Gap at charge neutrality of a Dirac cone in a hexagonal superlattice with plane group p6mm

In the infinite plane, H = σ·p + U + mσz with p = −i∇ and

U = 0.3 C₂
m = 0.3 − 0.4 C₁
C₁ = cos(2x − y) + cos(x − 2y) + cos(x + y)
C₂ = cos 2x + cos 2y + cos(2x − 2y)

The coordinates are the phases of the reciprocal basis vectors b₁ and b₂, the second anticlockwise of the first, and energies are in units of ħ|b₁| times the cone's velocity. Reciprocal vectors G = (h, j) have integer entries, and |G|² = h² + hj + j². Number the bands in order as …, −1, 1, …, continuing from the bare cones. Bound Δ = min E₁(k) − max E₋₁(k).

Bounds, including those on ‖W‖ and |k| below, are rounded outwards (lower ones down, upper ones up). Percentages and bounds on Δ come from the printed numbers.

Subdivision and term-by-term estimates bound the two entries of W = U + mσz: −1.36 ≤ 0.3 − 0.4 C₁ + 0.3 C₂ ≤ 1.61 and −1.16 ≤ −0.3 + 0.4 C₁ + 0.3 C₂ ≤ 1.8. So ‖W‖ ≤ 1.8.

H has no lowest level, so a truncated matrix A gives no bound by itself. In the window |E| < 0.64, and for |k| ≤ 0.578, an omitted wave keeps a margin d = |G| − 0.578 − 1.8 − 0.64. If every d is positive, the omitted block of H − E has an inverse between ±1/d, even while W is being switched on. So by the Schur complement, with N states kept, bands −1 and 1 lie between levels N/2 and N/2 + 1 of A − R and the same levels of A + R, where R = Σ W|p⟩⟨p|W/d over the omitted states. A bound counts only if it falls inside the window. Where a coarse search puts the edges:

states | least d | E₋₁ at Γ, in A | certified | E₁ at Γ, in A | certified
14 | (√3 − 0.578) − 2.44 ≈ −1.29 | −0.3000 | no bound | 0.3000 | no bound
38 | (√7 − 0.578) − 2.44 ≈ −0.37 | −0.2484 | no bound | 0.2581 | no bound
86 | (√13 − 0.578) − 2.44 ≈ 0.59 | −0.2498 | [−0.2535, −0.2462] | 0.2597 | [0.2566, 0.2626]
170 | (√25 − 0.578) − 2.44 ≈ 1.98 | −0.24944 | [−0.24946, −0.24942] | 0.25945 | [0.25943, 0.25947]

In A, E₋₁ is too low with 14 or 86 states and too high with 38 states, and E₁ is too low with 38 states and too high with 14 or 86 states. The lattice's symmetries, with the spin turned to match and time reversed for each reflection, leave 1/12 of the zone, a triangle with corners Γ = (0, 0), M = (1/2, 0) and K = (1/3, 1/3).

k | bare cones | E₋₁ | E₁
Γ | 0, 0 | [−0.250, −0.249] | [0.259, 0.260]
M | −0.50, 0.50 | [−0.489, −0.488] | [0.500, 0.501]
K | −0.58, 0.58 | [−0.530, −0.529] | [0.549, 0.550]

A is affine in k. On a triangle, the top Ritz value of A + R in the centre's states up to band −1 is convex, and so greatest at a corner. Six triangles give E₋₁ ≤ −0.243:

corners | top Ritz value there
Γ, (1/8, 0), (1/24, 1/24) | −0.243, −0.266, −0.256
(1/24, 1/24), (1/8, 0), (1/12, 1/12) | −0.254, −0.270, −0.277
(1/12, 1/12), (1/4, 0), (1/6, 1/6) | −0.273, −0.323, −0.348
(1/8, 0), (1/4, 0), (1/12, 1/12) | −0.269, −0.324, −0.274
(1/6, 1/6), M, K | −0.342, −0.470, −0.515
(1/4, 0), M, (1/6, 1/6) | −0.326, −0.478, −0.339

For E₁, add to A − R a large multiple of the projector on the centre's states up to band −1. By its rank, the least eigenvalue is still at most the level that bounds E₁. That is concave, and so least at a corner. Six triangles give E₁ ≥ 0.253:

corners | least eigenvalue there
Γ, (1/8, 0), (1/24, 1/24) | 0.253, 0.276, 0.266
(1/24, 1/24), (1/8, 0), (1/12, 1/12) | 0.264, 0.280, 0.287
(1/12, 1/12), (1/4, 0), (1/6, 1/6) | 0.283, 0.333, 0.358
(1/8, 0), (1/4, 0), (1/12, 1/12) | 0.279, 0.334, 0.284
(1/6, 1/6), M, K | 0.352, 0.481, 0.533
(1/4, 0), M, (1/6, 1/6) | 0.336, 0.490, 0.349

Conversely, E₋₁ ≥ −0.249458 at Γ and E₁ ≤ 0.259463 there too, so Δ ≤ 0.508921. The slack is the distance to that, as a share of its size. Now bisect the worst cell repeatedly, each half keeping its parent's bound if that is better.

triangles | max E₋₁ ≤ | min E₁ ≥ | Δ ≥ | slack | time
6 + 6 | −0.243 | 0.253 | 0.496 | 2.5% | 0.7 s
24 + 24 | −0.249429 | 0.259437 | 0.508866 | 0.011% | 2.9 s

So 0.508866 ≤ Δ ≤ 0.508921. Discarding the cells whose bounds rule them out puts the maximum within 0.0091 of Γ and the minimum within 0.0091 of Γ, up to symmetry.